Temple's bound for H₆⁵⁺ as a piece of the face-centred cubic lattice

Nuclei 1–6, each of charge 1, are fixed at (0,0,1), (0,1,2), (0,2,1), (1,0,0), (1,0,2) and (2,1,2), in units of 2.5/√2. An electron in ℝ³, at distances r₁, …, r₆ from them, has H = −½Δ − 1/r₁ − … − 1/r₆ in atomic units. We enclose its ground energy E from a trial function's mean ⟨H⟩ and variance σ².

Bounds are rounded outwards (lower ones down, upper ones up), and gaps come from the printed numbers. Each basis's ⟨H⟩ and Eckart's numerator are rounded up, and ρ and Eckart's denominator down.

The point group C₃ makes the sites within {1,2,5} and {3,4,6} equivalent. The distances, which the sums use unrounded, are
site | to 1 | to 2 | to 3 | to 4 | to 5 | to 6 | others' charge/distance, summed | ⟨H⟩ in its 1s orbital
1 | 0 | 2.5 | 3.54 | 2.5 | 2.5 | 4.33 | 1.71 | −2.18
3 | 3.54 | 2.5 | 0 | 4.33 | 4.33 | 4.33 | 1.38 | −1.86

The ground state has no node, so the group leaves it unchanged, and all trial functions below are invariant too. If ρ is at most the next level of that symmetry, then ⟨(H−E)(H−ρ)⟩ ≥ 0, so E ≥ ⟨H⟩ − σ²/(ρ − ⟨H⟩) once ⟨H⟩ < ρ. Birman–Schwinger with N Sturmian shells on each of the 6 sites and a bounded tail certifies these floors under the first three such levels:
N | lowest | second | third | time
2 | −3.61 | −3.55 | −2.57 | 10 ms
4 | −2.55 | −2.13 | −1.67 | 10 ms
6 | −2.48 | −1.93 | −1.53 | 50 ms
8 | −2.47 | −1.90 | −1.51 | 0.1 s
12 | −2.455 | −1.889 | −1.498 | 2.4 s
So take ρ = −1.89.

As a first trial function u, add up
10e^(−0.5rᵢ²) + 6e^(−3rᵢ²) for i = 1,2,5;
2e^(−0.5rᵢ²) + e^(−3rᵢ²) for i = 3,4,6.
With T = −½Δ and V = T − H, normalized u has ⟨T⟩ = 0.590, ⟨V⟩ = 2.965, ‖Tu‖² = 1.152, 2⟨Tu,Vu⟩ = 4.968 and ⟨V²⟩ = 9.864. So ⟨H⟩ is in [−2.375, −2.374] and σ² = ‖Hu‖² − ⟨H⟩² ≈ 1.152 − 4.968 + 9.864 − 5.638, from unrounded integrals, is at most 0.411, which gives E ≥ −2.375 − 0.411/0.484 ≥ −3.23.

Now give each site Gaussians with exponents 0.025×2.5ʲ, j = 0–31 for s, 1–10 for p, 1–6 for d and 2–4 for f, and keep their combinations of that symmetry; the interval integrals take 5.3 s. Temple uses the Ritz vector, and Lehmann's bound is Temple's maximized over the basis, which grows in j or in angular momentum, whichever gives the smaller σ². The split is the percentage of σ² within 0.12 of a site, from 0.12 to 1.2, and beyond 1.2 (uncertified).
basis | size | ⟨H⟩ | σ² ≤ | split | Temple | Lehmann | its gap/(−E)
s, j≤3 | 8 | −2.351 | 0.407 | 33/50/17 | −3.24 | −3.15 | 33%
s, j≤6 | 14 | −2.396 | 0.284 | 65/20/15 | −2.96 | −2.87 | 19%
s, j≤10 | 22 | −2.398 | 0.118 | 37/27/36 | −2.64 | −2.61 | 8.6%
sp, j≤10 | 82 | −2.4494 | 0.0428 | 87/4/9 | −2.526 | −2.521 | 2.9%
sp, j≤15 | 92 | −2.4494 | 0.00951 | 42/17/41 | −2.467 | −2.465 | 0.64%
spd, j≤15 | 152 | −2.45169 | 0.00416 | 95/3/2 | −2.4591 | −2.4586 | 0.28%
spd, j≤20 | 162 | −2.451695 | 0.000639 | 64/21/15 | −2.45284 | −2.45270 | 0.041%
spd, j≤25 | 172 | −2.451695 | 0.000300 | 23/44/33 | −2.45223 | −2.45208 | 0.016%
spdf, j≤25 | 214 | −2.451722 | 6.77×10⁻⁵ | 64/20/16 | −2.45185 | −2.45183 | 0.0044%
spdf, j≤31 | 226 | −2.4517225 | 3.00×10⁻⁵ | 19/45/36 | −2.451776 | −2.451761 | 0.0016%
In the last row Temple's bound is 3.00×10⁻⁵/0.562 ≈ 5.3×10⁻⁵ under ⟨H⟩, and beats the Sturmian floor −2.455.

Raising the top exponent from 23283 to 2.3×10⁶ divides σ² by 6.5 and lifts Temple's bound by 0.0063, while the unrounded ⟨H⟩ moves by 7×10⁻⁹. A missing cusp costs variance in proportion to (charge × ψ)² at the site. The best ψ has |ψ| = 0.32 at {1,2,5} and |ψ| = 0.082 at {3,4,6}, which, counting every site, predicts shares of 94% and 6%; within 0.12 of the sites, the row spd, j≤15 has 94% and 6%.

Leaving out some of the 226 functions moves the two unrounded bounds as follows:
left out | ⟨H⟩ rises by | Lehmann falls by
j>10 | 5.8×10⁻⁶ | 0.057
exponents up to 0.0625 | 1.8×10⁻⁷ | 1.5×10⁻⁶
p | 0.0025 | 0.016
d | 0.0013 | 0.0040
f | 2.7×10⁻⁵ | 0.00025
those on {1,2,5} | 0.073 | 0.12
those on {3,4,6} | 0.0033 | 0.0018

The second level's floor from N = 2, −3.55, is under E itself and can't serve as ρ. With ρ = −2.13 from N = 4, Temple's last gap would be 9.3×10⁻⁵ in place of 5.3×10⁻⁵. Ignoring symmetry, ρ couldn't exceed the first excited level, about −2.055 (uncertified), which would widen the gap at least 1.4-fold. Lehmann's method with two levels under ρ = −1.5 gives E ≥ −2.451745. Its floor for the second level of this symmetry, with the second Ritz value, puts that level in [−1.883748, −1.883678], which is [0.567974, 0.568067] above E. By Eckart's inequality, at most (⟨H⟩ − E)/(ρ − E) ≤ 2.3×10⁻⁵/0.561 ≤ 4.1×10⁻⁵ of the last Ritz vector's squared norm lies outside the true state. Altogether −2.451745 ≤ E ≤ −2.4517225.